Jaynes–Cummings–Hubbard model on the square lattice at filling 2

Each site of the infinite square lattice holds any number of photons a, and one two-level atom with lowering operator σ, so that n = a†a + σ†σ counts excitations. A site has 4 neighbours.
H = −Σ_⟨ij⟩ K_ij + Σ u_i, with K_ij = a_i†a_j + h.c. and u = −60(a†σ + σ†a).
Bound e, the lowest energy per site at mean density ⟨n⟩ = 2.

Bounds and percentage ranges are rounded outwards (lower ends down, upper ends up), and the tail's coefficients down. Gaps and other percentages come from the printed numbers.

Anderson's bound writes H as a sum of overlapping cluster Hamiltonians h, each at least its lowest level. A chemical potential handles the density: replacing u by v = u + 25n shifts e by 50. Each h conserves N = Σ n, so small N can be diagonalized (levels at or near the minimum are rounded down, to certified floors). For the tail of large N, h is bounded by a sum of one-site floors, since ±K_ij ≤ n_i + n_j, and a tangent to the lower polariton, −60√n, gives u ≥ −247/4 − (3600/247)n.
A bond has h = −K₁₂ + ¼(v₁ + v₂). For N = 0…7 the lowest levels are 0, −9.258, −17.664, −19.031, −19.5391, −19.358, −18.686, −17.642. For whole n the floor is 1.6062n − 15.4375 ≥ 1.6n − 15.4375 on each end, so h ≥ 1.6N − 30.875, which is at least −18.075 from N = 8 on. So e ≥ −50 + 2 × (−19.5391) ≥ −89.079.

For the star of bonds around a site, let h be 0.58u + 14.6n at the centre, plus the mean of 0.42u + 11.2n − 2K over its 4 neighbours. For N = 0…13 the lowest levels are 0, −20.223, −23.927, −27.539, −31.054, −34.459, −35.685, −36.321, −36.692, −36.866, −36.8733, −36.732, −36.462, −36.08, and none is below −35.599 from there to N = 32. For whole n the floor is 4.1465n − 35.815 ≥ 0.76n − 35.815 on the centre and 0.76963n − 6.48375 ≥ 0.76n − 6.48375 on each of 4 tips, so h ≥ 0.76N − 61.75, which is at least −36.67 from N = 33 on. The stars add up to H with u replaced by u + 25.8n, so e ≥ −51.6 − 36.8733 ≥ −88.474.

Trial states bound e from above. The best Gutzwiller product of one-site states that was found has probabilities P(0), P(1), … ≈ 0.001, 0.263, 0.506, 0.196, 0.031, 0.003, <0.001, … with |⟨a⟩| = 1.12 and |⟨σ⟩| = 0.40. From its unrounded amplitudes, on-site energy −83.1401 and hopping −4.9926 give e ≤ −88.132. Products of clusters of 2 sites, holding 1/4 of the bonds, give −88.153. Those of 3 sites, holding 1/3 of the bonds, give −88.161.

In the table, a cluster's bonds first have equal weights within a class, each with its share of its ends. Then each u, n and bond gets its own weight. The chemical potential is optimized for every entry. Sectors up to the listed N are certified one by one, on symmetric states, which hold the lowest level by Perron–Frobenius. An asterisk means that the tail's floor is reached, so a higher N could do better. Gaps from the reweighted bounds to −88.161 are relative to T = 5.00, the size of the hopping energy in the cluster product.
clusters | sites | N ≤ | states in the largest sector | e ≥ (equal) | e ≥ (reweighted) | gap | seconds
bonds | 2 | 18 | 37 | −89.079 | −89.079 | 18% | 0.07
pairs of adjacent bonds | 3 | 19 | 742 | −88.742 | −88.727 | 11% | 1
4-rings | 4 | 16 | 1517 | −88.590 | −88.590 | 8.6% | 0.4
stars | 5 | 31 | 62096 | −88.482 | −88.474* | 6.3% | 38

For the stars, leaving the weights of n or of u unoptimized gives −88.481 or −88.482. With all weights free, also making equivalent sites agree on every P(n) up to n = 5 gives −88.472. Thus −88.472 ≤ e ≤ −88.161, and the Gutzwiller bound is too high by 0.58% to 6.8% of T.

With the hopping scaled by s, using reweighted 4-rings:
s | e ≥ | Gutzwiller e ≤
1/4 | −85.189 | −84.925
1/2 | −86.130 | −85.784
3/4 | −87.316 | −86.912
5/4 | −89.909 | −89.401
3/2 | −91.258 | −90.702
2 | −94.018 | −93.376
As e is concave in s, the true hopping energy at s = 1 is at least (−94.018 + 88.161)/1 = −5.857 and at most (−88.161 + 86.13)/0.5 = −4.062.